Weighted cluster bounds for the t–J model on the Lieb lattice at n = 2/3

Spin-½ electrons move on an infinite two-dimensional lattice with sites A, B and C in each cell, and the operators c are projected so that no site is doubly occupied. Each cell's bonds, with the far end's cell offset in brackets, are A–B, A–C, B–A(1,0), C–A(0,1). Coordination numbers are 4 for A, and 2 for B and C.

  H = Σ_bonds [−t T_ij + J(S_i·S_j − (1/4) n_i n_j)],

with T_ij = Σ_σ (c†_iσ c_jσ + h.c.), n_i = n_i↑ + n_i↓ and S_i the spin at i. Here t = 1 and J = 0.5. There are n = 2/3 electrons per site, or 2 per cell, and e is the ground-state energy per site. How well do clusters of 2 to 10 sites bound e from below?

Bounds are rounded outwards (lower ones down, upper ones up), and levels are rounded down unless marked “about”. Unless stated otherwise, gaps and percentages come from the printed numbers.

Single bonds. Sharing each site's terms equally among its bonds writes H − μ Σ n_i, with μ = 1.4, as a sum of two-site operators h.
  4 per cell (1 = A, 2 = B): h = −T_12 + 0.5 S_1·S_2 − 0.125 n_1 n_2 − 0.35 n_1 − 0.7 n_2. With N = 0 to 2 electrons the lowest levels are 0, −0.525 − 0.025√1649 ≥ −1.5402 and −1.55.
A cell has ⟨Σ n_i⟩ = 2, so e ≥ [4 × (−1.55) + 1.4 × 2]/3 ≥ −1.1334.

Upper bounds come from trial states. Uncorrelated sites, filled at random, have energy −2/27. A Fermi sea with one fixed spin direction on each site (a net spin of 0.33 per site) gives e ≤ −0.6387. Separate strips holding 15/16 of the bonds, in matrix-product states of bond dimension 120, give e ≤ −0.7128. A gap is the distance from a lower bound to −0.7128, relative to the energy −2/27 + 0.7128 ≈ 0.6387 gained over the uncorrelated sites.

Anderson's clusters. Averaging a ground state over the lattice's symmetries keeps its energy and gives equivalent terms equal means. The equivalent sites are B ~ C. So if a cluster operator h has the same total coefficient, for each type of term, as one cell of H − μ Σ n_i, then 3e − 2μ = ⟨h⟩, which is at least the lowest level λ of h over all sectors of particle number and Sᶻ. Each bound has its own best μ, and a cluster's means refer to a mixture of the lowest states of h with the right density. The table gives the lower bound on e when each total is shared equally, and when the shares are optimized. Sites are named by position, so B10 is site B of cell (1,0).
row | sites | shape | bonds | largest sector | equal weights | optimized | gap | seconds
(a) | A00 B00 C00 | path | 2 | 6 | −1.1241 | −1.1241 | 64% | <0.1
(b) | A00 B00 A10 | path | 2 | 6 | −1.1112 | −1.1112 | 62% | <0.1
(c) | B01 C10 A11 B11 | star | 3 | 12 | −0.9309 | −0.9309 | 34% | <0.1
(d) | A00 B00 C00 A01 | path | 3 | 12 | −0.9876 | −0.9802 | 42% | <0.1
(e) | B01 C10 A11 B11 C11 | star | 4 | 30 | −0.8330 | −0.8330 | 19% | <0.1
(f) | A01 B01 C10 A11 B11 C11 | tree | 5 | 90 | −0.8797 | −0.8296 | 18% | 0.2
(g) | B00 B01 A10 B10 C10 A11 B11 | tree | 6 | 210 | −0.9125 | −0.8890 | 28% | 0.2
(h) | A01 B01 A10 C10 A11 B11 C11 | tree | 6 | 210 | −0.8847 | −0.8262 | 18% | 0.3
(i) | A00 B00 C00 A01 B01 A10 C10 A11 | 8-ring | 8 | 560 | −0.9075 | −0.9075 | 30% | 0.2
(j) | A01 B01 A10 C10 A11 B11 C11 A12 | tree | 7 | 560 | −0.8924 | −0.8206 | 17% | 0.8
(k) | A00 B00 C00 A01 B01 C01 A10 C10 A11 | 8-ring, one dangling site | 9 | 1680 | −0.9130 | −0.8842 | 27% | 2
(l) | A01 B01 A10 C10 A11 B11 C11 A12 A21 | tree | 8 | 1680 | −0.8858 | −0.8181 | 16% | 1
(m) | A01 B01 C01 A02 B02 C10 A11 B11 C11 A12 | 8-ring, two dangling sites | 10 | 4200 | −0.8801 | −0.8237 | 17% | 6
With equal weights (f), (g), (h), (i), (j), (k), (l) and (m) each lose to some smaller cluster. Optimized, (f) with 6 sites beats every equal-weight row. At equal size, optimized (j) beats (i) and (l) beats (k) despite having fewer bonds.

Number the sites as listed, from 1. Row (d) has bonds 12 13 34. Its optimized weights, at μ = 0.55, round to
  h = −1.1 T_12 − 1.67 T_13 − 1.23 T_34 + 0.67 S_1·S_2 + 0.72 S_1·S_3 + 0.61 S_3·S_4 − 0.12 n_1 n_2 − 0.27 n_1 n_3 − 0.11 n_3 n_4 − 0.39 n_1 − 0.16 n_4 − 0.21 n_2 − 0.89 n_3.
With 0, 1, 2, … electrons the lowest levels are about 0.00, −2.85, −4.040, −4.041, −3.21. The proved minimum gives e ≥ [−4.0409 + 0.55 × 2]/3 = −0.9803. A separate certificate, not shown, has less rounded coefficients, and its own minimum over all particle numbers gives −0.9802.

Row (f) has bonds 12 24 34 45 46. Its optimized weights, at μ = 0.31, round to
  h = −0.07 T_12 − 1.02 T_24 − 2.91(T_34 + T_45 + T_46)/3 + 0.04 S_1·S_2 + 0.52 S_2·S_4 + 1.44(S_3·S_4 + S_4·S_5 + S_4·S_6)/3 − 0.07 n_1 n_2 − 0.12 n_2 n_4 − 0.31(n_3 n_4 + n_4 n_5 + n_4 n_6)/3 + 0.02 n_1 − 0.33 n_4 − 0.14 n_2 − 0.48(n_3 + n_5 + n_6)/3.
The levels are about 0.00, −2.21, −3.065, −3.107, −3.110, −3.107, −2.18. The proved minimum gives e ≥ [−3.1096 + 0.31 × 2]/3 ≥ −0.8299. A separate certificate with less rounded coefficients gives −0.8296.

Row (l) has bonds 12 25 34 45 56 57 69 78. In its certificate, at μ = 0.38, h is the sum over rows of the coefficient times the average of the operators.
operators | equal share | mean at equal shares (uncertified) | optimized coefficient, rounded
T_ij, total −4:
  T_12, T_34, T_69, T_78 | 1/2 | 0.64 | −0.63
  T_25, T_45, T_56, T_57 | 1/2 | 0.45 | −3.37
S_i·S_j, total 2:
  S_1·S_2, S_3·S_4, S_6·S_9, S_7·S_8 | 1/2 | −0.19 | 0.25
  S_2·S_5, S_4·S_5, S_5·S_6, S_5·S_7 | 1/2 | −0.10 | 1.75
n_i n_j, total −0.5:
  n_1 n_2, n_3 n_4, n_6 n_9, n_7 n_8 | 1/2 | 0.34 | −0.85
  n_2 n_5, n_4 n_5, n_5 n_6, n_5 n_7 | 1/2 | 0.37 | 0.35
n_i on A, total −0.38:
  n_1, n_3, n_8, n_9 | 4/5 | 0.64 | 0.59
  n_5 | 1/5 | 0.61 | −0.97
The terms that leave no choice add −0.76(n_2 + n_4 + n_6 + n_7)/4.
The levels are about 0.00, −2.31, −3.05, −3.12, −3.206, −3.215, −3.214, −3.176, −3.15, −2.40. The proved minimum gives e ≥ [−3.2152 + 0.38 × 2]/3 = −0.8184. A separate certificate with less rounded coefficients gives −0.8181. Equal weights let ⟨T_12⟩ exceed ⟨T_25⟩ by 0.19, and the optimum brings both to about 0.51.

Reweighting (l) gains 0.0677, or 39% of its gap at equal weights. By the unrounded bounds of separate runs, reweighting only T_ij gives 38% of that gain, only S_i·S_j gives 8%, only n_i n_j gives 1% and only n_i gives under 1%. Reweighting all but T_ij gives 79%, all but S_i·S_j gives 73%, all but n_i n_j gives 99% and all but n_i gives 96%.

The gap 0.1053 of (l) splits among the terms of H by the difference of their uncertified means:
term | coefficient per site | mean in the bound | in the best trial state | part of the gap
T_ij | −4/3 | 0.5138 | 0.4465 | 0.0897
S_i·S_j | 2/3 | −0.1080 | −0.0847 | 0.0155
n_i n_j | −1/6 | 0.3660 | 0.3662 | −0.00003
These approximate parts add up to 0.1052.

Result: −0.8181 ≤ e ≤ −0.7128, a gap of 16%. The lower bound comes from the separate certificate for row (l). The best mean-field energy found, −0.6387, is too high by 0.0741 to 0.1794.